Bounds from concavity in the Hubbard model on the star lattice at n = 1

Spin-½ electrons move on an infinite two-dimensional lattice with sites A, B, C, D, E and F in each cell. Each cell's bonds, with the far end's cell offset in brackets, are of two types:
  α (in triangles): A–B, A–C, B–C, D–E, D–F, E–F
  β (between triangles): A–D, E–B(1,0), F–C(0,1)
Each site has three bonds.

  H = −Σ_bonds t T_ij + Σ_sites U d_i,

with T_ij = Σ_σ (c†_iσ c_jσ + h.c.), n_i = n_i↑ + n_i↓ and d_i = n_i↑ n_i↓. Here t = 1 and U = 5. There is n = 1 electron per site, and e is the ground-state energy per site. What do energy bounds at other values of U prove about w = ⟨∂H/∂U⟩ per site, in any ground state at U = 5?

Bounds on e and w are rounded outwards (lower ones down, upper ones up). Gaps come from the printed numbers.

Here w = ⟨d_i⟩, averaged over equivalent terms. The ground state at U = 5 is a trial state at any other U, so e(U) ≤ e(5) + (U − 5)w. A lower bound at a larger U therefore limits w from below, and one at a smaller U from above.

Lower bounds come from Anderson's argument. In a symmetry-averaged state equivalent terms have equal means, so one cell of H − μ Σ n_i has the same mean as any cluster operator h with the same total coefficient for each type of term. That mean is at least the lowest level of h over all particle numbers. All sites are equivalent. The coefficients are optimized on the sites A00 B00 C00 D00, and then on A00 B00 C00 D00 E00 F00 C01 B10, there with T_ij and S_i·S_j allowed on further pairs (S_i the spin at i), in 16 s a point. Sites are named by position, so B10 is site B of cell (1,0). Upper bounds are from mean-field states or strips in matrix-product states of bond dimension up to 64. The gap between the two is given relative to the energy that the upper bound gains over uncorrelated sites, filled at random so as to minimize just the on-site terms. These have energy 0.

At U = 5, with sites numbered from 1 as listed, the coefficients on four sites, at μ = 2.46, round to
  h = −5.14(T_12 + T_13)/2 − 0.86 T_23 − 3 T_14 + 21.53 d_1 + 4.17(d_2 + d_3)/2 + 4.3 d_4 − 10.62 n_1 − 2.85(n_2 + n_3)/2 − 1.29 n_4.
With 0, 1, 2, … electrons the lowest levels are about 0.00, −12.68, −17.98, −19.29, −19.476, −18.88, −17.46, −12.36, 0.48. The proved minimum gives e ≥ [−19.4763 + 2.46 × 6]/6 ≥ −0.787. A separate certificate, not shown, has less rounded coefficients, and its own minimum over all particle numbers gives −0.786.

At U = 10, the coefficients on four sites, at μ = 4.29, round to
  h = −5.21(T_12 + T_13)/2 − 0.79 T_23 − 3 T_14 + 45.63 d_1 + 8.81(d_2 + d_3)/2 + 5.56 d_4 − 21.55 n_1 − 2.87(n_2 + n_3)/2 − 1.32 n_4.
The levels are about 0.00, −22.64, −26.87, −28.13, −28.310, −25.93, −22.30, −16.58, 8.52. The proved minimum gives e ≥ [−28.3100 + 4.29 × 6]/6 ≥ −0.429. A separate certificate with less rounded coefficients gives −0.428.

The table's other lower bounds, including all those on 8 sites, come from separate certificates that are not shown. Unless stated otherwise, what follows uses the better lower bound in each row.
U | lower bound, 4 sites | lower bound, 8 sites | upper bound | gap
0 | −1.643 | −1.504 | – | –
1.25 | −1.362 | −1.224 | – | –
2.5 | −1.132 | −0.991 | −0.867 | 14%
3.75 | −0.941 | −0.799 | – | –
5 | −0.786 | −0.650 | −0.552 | 18%
7.5 | −0.566 | −0.454 | – | –
10 | −0.428 | −0.342 | −0.300 | 14%
15 | −0.280 | −0.228 | – | –
20 | −0.206 | −0.171 | – | –

The chords from U = 5 are:
  to 0: w ≤ (−0.552 + 1.504)/5 ≤ 0.191
  to 1.25: w ≤ (−0.552 + 1.224)/3.75 ≤ 0.180
  to 2.5: w ≤ (−0.552 + 0.991)/2.5 ≤ 0.176
  to 3.75: w ≤ (−0.552 + 0.799)/1.25 ≤ 0.198
  to 7.5: w ≥ (−0.454 + 0.552)/2.5 ≥ 0.039
  to 10: w ≥ (−0.342 + 0.552)/5 ≥ 0.042
  to 15: w ≥ (−0.228 + 0.552)/10 ≥ 0.032
  to 20: w ≥ (−0.171 + 0.552)/15 ≥ 0.025
So 0.042 ≤ w ≤ 0.176, from U = 10 and 2.5. The trial state has 0.087 (uncertified). With four sites the range is 0.027 to 0.216. The short chord to 7.5 is not the best, and over so small a step the gap 0.098 amounts to 0.039 in w.

At U = 2.5 the best chords go to 5 and 0: w ≥ (−0.650 + 0.867)/2.5 ≥ 0.086 and w ≤ (−0.867 + 1.504)/2.5 ≤ 0.255, against 0.169 in the trial state.
At U = 10 the best chords go to 15 and 7.5: w ≥ (−0.228 + 0.300)/5 ≥ 0.014 and w ≤ (−0.300 + 0.454)/2.5 ≤ 0.062, against 0.028 in the trial state.
Thus w falls by at least 0.024 from U = 2.5 to 10. Concavity also fills in the table: e(6.25) is at least the average of −0.650 and −0.454, so at least −0.552, and at most −0.552 + 1.25 × (0.176) ≤ −0.332.